A one-dimensional cluster A₂BC with contact forces

The real line holds two bosons A of mass 4, one particle B of mass 1 and a fixed centre C. H = Σpᵢ²/2mᵢ + Σgᵢⱼδ(xᵢ − xⱼ) over six pairs (ħ = 1), where g(AA) = 1, g(AB) = −2, g(AC) = −1 and g(BC) = −2. Is A₂BC stable, and where is the bottom E of its spectrum?

Decimal bounds, including those on the margin of stability, are rounded outwards (lower ones down, upper ones up). Percentages come from the printed bounds.

A pair of reduced mass μ has the cusp exp(−κ|x|), with κ = −μg: κ(AA) = −1 × 2 = −2, κ(AB) = 2 × 4/5 = 8/5, κ(AC) = 1 × 4 = 4 and κ(BC) = 2 × 1 = 2. So AB is bound at −½ × 8/5 × 2 = −8/5, AC is bound at −½ × 4 × 1 = −2 and BC is bound at −½ × 2 × 2 = −2.

Share each particle's kinetic energy equally among its attractive pairs (two for A, three for B), which then have reduced masses μ(AB) = 24/11, μ(AC) = 8 and μ(BC) = 3. Dropping the AA repulsion leaves E ≥ −Σμg²/2 = −250/11 ≥ −22.7273.

Barta: E is at least the least Hψ/ψ of any positive ψ. The product ψ of the six cusps cancels every δ, and decays in each gap at the rate a = Σκ of the pairs spanning it. With vᵢ = −∂ᵢ ln ψ/mᵢ, the six orderings up to reflection have
ordering | a | v | Hψ/ψ = −Σ½mv² | probability
AABC | 18/5, 56/5, 10 | −9/10, −19/10, 6/5, 0 | −81/50 − 361/50 − 18/25 = −239/25 | 117/1838
AACB | 18/5, 56/5, 26/5 | −9/10, −19/10, 0, 26/5 | −81/50 − 361/50 − 338/25 = −559/25 | 225/1838
ABAC | 18/5, 28/5, 10 | −9/10, −2, −11/10, 0 | −81/50 − 2 − 121/50 = −151/25 | 117/919
ABCA | 18/5, 28/5, 18/5 | −9/10, −2, 0, 9/10 | −81/50 − 2 − 81/50 = −131/25 | 325/919
ACAB | 18/5, 28/5, 26/5 | −9/10, 0, 1/10, 26/5 | −81/50 − 1/50 − 338/25 = −379/25 | 225/919
BAAC | 26/5, 28/5, 10 | −26/5, −1/10, −11/10, 0 | −338/25 − 1/50 − 121/50 = −399/25 | 81/919
The least value, in AACB, proves E ≥ −559/25 = −22.3600. The probabilities go as 1/Πa, and averaging gives E ≤ −50941/4595 ≤ −11.0861.

The v need not be a gradient. Squaring ∂ᵢ + mᵢvᵢ proves E ≥ −max Σ½mv² whenever the separation speeds of two neighbours, before and after their exchange, add up to at least −2g: −2 for AA, 4 for AB, 2 for AC and 4 for BC. The centre C keeps v = 0. The optimum rounds to this, with v reversed and negated in mirror images.
ordering | v | Σ½mv²
AABC | −1.21, −2.21, −0.22, 0 | 12.7206
AACB | −0.57, −1.57, 0, 3.78 | 12.7238
ABAC | −2.05, −2.64, −0.63, 0 | 12.6836
ABCA | −1.86, −2, 0, 1.37 | 12.673
ACAB | −0.98, 0, 0.43, 4.57 | 12.73305
BAAC | −4.61, −0.02, −1.02, 0 | 12.70765
In ACAB, for instance, AC has 0.98 + 1.02 = 2 with CAAB, CA has 0.43 + 1.57 = 2 with AACB and AB has 4.14 − 0.14 = 4 with ACBA. Hence E ≥ −12.73305.

For an upper bound, let the rate in a gap depend freely on the two groups that it separates: a = 4.9 for A–ABC, 4.5 for B–A₂C, 11 for C–A₂B, 11.4 for A₂–BC and 6.9 for AB–AC.
ordering | probability | v | Σ½mv² | contacts Σga
AABC | 0.0683 | −1.225, −1.625, 0.4, 0 | 8.363 | 4.9 − 22.8 − 22 = −39.9
AACB | 0.1669 | −1.225, −1.625, 0, 4.5 | 18.41 | 4.9 − 11.4 − 9 = −15.5
ABAC | 0.1128 | −1.225, −2, −1.025, 0 | 7.103 | −9.8 − 13.8 − 11 = −34.6
ABCA | 0.2533 | −1.225, −2, 0, 1.225 | 8.003 | −9.8 − 13.8 − 4.9 = −28.5
ACAB | 0.2758 | −1.225, 0, 0.6, 4.5 | 13.85 | −4.9 − 6.9 − 9 = −20.8
BAAC | 0.1229 | −4.5, −0.6, −1.025, 0 | 12.95 | −9 + 6.9 − 11 = −13.1
The unrounded entries give E ≤ −11.8993, and sums of 3, 8 and 24 such functions, with identical particles told apart and then symmetrized, give −11.9969, −12.0749 and −12.1059 (1.0 s).

Against E ≤ −12.1059, relative gaps are 88% for shared kinetic energy, 85% for Barta and 5.0% for the unrounded v, whose bound is −12.7116 (10 ms). Dropping the AA repulsion lowers that to −14.828. Uncertified, the optimum's multipliers (and the trial state) give probability 0.308 (0.289) to ACAB, 0.189 (0.235) to ABCA and 0.226 (0.187) to AACB, the trial state's three likeliest orderings, while ⟨δ⟩ is 1.46 (1.90) for AA, 2.88 (2.65) for AB, 4.18 (4.46) for AC and 3.49 (3.30) for BC.

The same bound on the fragments gives thresholds of at least −7.9578 for A + ABC, at least −3.6942 for C + A₂B, −18/5 for AB + AC, at least −2.7778 for B + A₂C and −2 for A₂ + BC. So A₂BC is stable, by at least 4.1481, or about 34% of |E|.